The ground-state spin of Mn₆ as an offset stack of two triangles

All 6 sites are Mn²⁺ (s = 5/2). H = Σ J Sᵢ·Sⱼ over 9 bonds (model values, cm⁻¹):
J = 6 on 2–4, 3–4, 3–5
J = 2 on 1–2, 1–3, 2–3, 4–5, 4–6, 5–6
Without diagonalizing, which total spin from 0 to 15 has the least energy E(S)? M is the total Sᶻ.

Bounds are rounded outwards (lower ones down, upper ones up). Differences and the percentage come from the printed bounds.

Lieb–Mattis fails on the loop 1–2–3–1, with its 3 antiferromagnetic bonds. A best collinear state turns 2, 3, 6 down and frustrates 2–3, 4–5, for an energy −187.5 + 2×25 = −137.5 and |M| = 0.

S(A) sums the spins on the sites A, and a ⊗ b → c gives the sizes of two spins and of their sum. In a coupled state Sᵢ acts as gᵢS(A) (projection theorem), with g = 1 at first. Joining A to B adds the energy K times the product S(A)·S(B), where K = Σ J gᵢgⱼ over the bonds between them:
  Align S(1,4) to 5: g = 1/2.
  Align S(3,6) to 5: g = 1/2.
  S(1,4) with S₂, 5 ⊗ 5/2 → 5/2: product (8.75 − 30 − 8.75)/2 = −15, K = 2×(1/2) + 6×(1/2) = 4, energy −60; g scales by (30 − 15)/8.75 = 12/7 and −5/7.
  S(1,2,4) with S₅, 5/2 ⊗ 5/2 → 5: product (30 − 8.75 − 8.75)/2 = 6.25, K = 2×(6/7) = 12/7, energy 75/7; g scales by 1/2 and 1/2.
  S(1,2,4,5) with S(3,6), 5 ⊗ 5 → 0: product (0 − 30 − 30)/2 = −30, K = 2×2×(3/7)×(1/2) + 2×(−5/14)×(1/2) + 6×(3/7)×(1/2) + 6×(1/2)×(1/2) + 2×(1/2)×(1/2) = 53/14, energy −795/7.
So min E ≤ −60 + 75/7 − 795/7 = −1140/7, with S = 0. A matrix-product state certifies E(0) ≤ −163.2. Any sector with a lower bound above that is out.

Split H − 13.5M into solvable pieces, whose minima add up to a lower bound. M′ is a piece's own M:
  2 S₁·S₂ − 8M′ is least at 5/2 ⊗ 5/2 → 3: 2×(−2.75) − 8×3 = −29.5; likewise S₅·S₆
  2 S₁·S₃ − 5.5M′ is least at 5/2 ⊗ 5/2 → 2: 2×(−5.75) − 5.5×2 = −22.5; likewise S₄·S₆
  3 S₂·S₄ − 3M′ is least at 5/2 ⊗ 5/2 → 0: 3×(−8.75) − 3×0 = −26.25; likewise S₃·S₅
  S₃·S(4,5) is least at 5/2 ⊗ 5 → 5/2: −15; likewise S₄·S(2,3)
  S(2,3,4)² − 2.5M′ is least at spin 1/2: 0.75 − 2.5×(1/2) = −0.5; likewise S(3,4,5)²
Bonds in several pieces get their full J: 3 + 2 + 1 = 6 on 2–4; 2×2 + 2×1 = 6 on 3–4 (and bonds equivalent by symmetry). The pieces' fields total 8 + 5.5 = 13.5 on 1, 6; 8 + 3 + 2.5 = 13.5 on 2, 5; 5.5 + 3 + 2×2.5 = 13.5 on 3, 4. Subtract the squares' s(s+1) terms, 52.5. The sum is −2×29.5 − 2×22.5 − 2×26.25 − 2×15 − 2×0.5 − 52.5 = −240, so at M = S, E(S) ≥ −240 + 13.5S. That reaches −163.2 at S ≈ 5.69, and excludes S ≥ 6.

A moment bound minimizes ⟨H⟩ requiring only ⟨O†O⟩ ≥ 0 for spin polynomials O of a given degree (at degree 3, scalars and vectors on connected sites), and that S² acts as S(S+1) in the moments used. Optimality adds two facts about a sector's lowest state: ⟨[H, Sᵢ·Sⱼ×Sₖ]⟩ = 0, and ⟨[O, [H, O]]⟩ ≥ 0 for O = Σ c Sᵢ·Sⱼ. Certified bounds on E(S) (costs are for S = 0), with a dash where one wasn't run:
S | multiplets | degree 1 (9 moments, <0.1 s) ≥ | degree 2 (75, <0.1 s) ≥ | + optimality (75, <0.1 s) ≥ | + degree 3 (309, 1 s) ≥ | trial ≤
0 | 111 | −192.51 | −163.26 | −163.24 | −163.22 | −163.20
1 | 315 | −190.86 | −161.77 | −161.74 | −161.62 | −161.60
2 | 475 | −187.56 | −158.72 | – | – | –
3 | 575 | −182.54 | −154.03 | – | – | –
4 | 609 | −175.72 | −147.49 | – | – | –
5 | 581 | −166.97 | −138.91 | – | – | –
The spins not listed are already excluded.

Degree 1 removes none; degree 2 removes S = 1 to 5. E(0) is enclosed to 0.02 cm⁻¹ (0.012% of 163.2). So the ground state has S = 0, as the collinear state suggests. The lowest level of another spin lies between −161.62 + 163.2 = 1.58 and −161.6 + 163.22 = 1.62 cm⁻¹ higher.

Uncertified, symmetrized ⟨Sᵢ·Sⱼ⟩ at S = 0 in the last relaxation (trial state in brackets), for one bond of each symmetry class: −7.41 (−7.41) on 1–2, −6.39 (−6.39) on 1–3, 5.60 (5.60) on 2–3, −7.55 (−7.55) on 2–4, −6.63 (−6.63) on 3–4.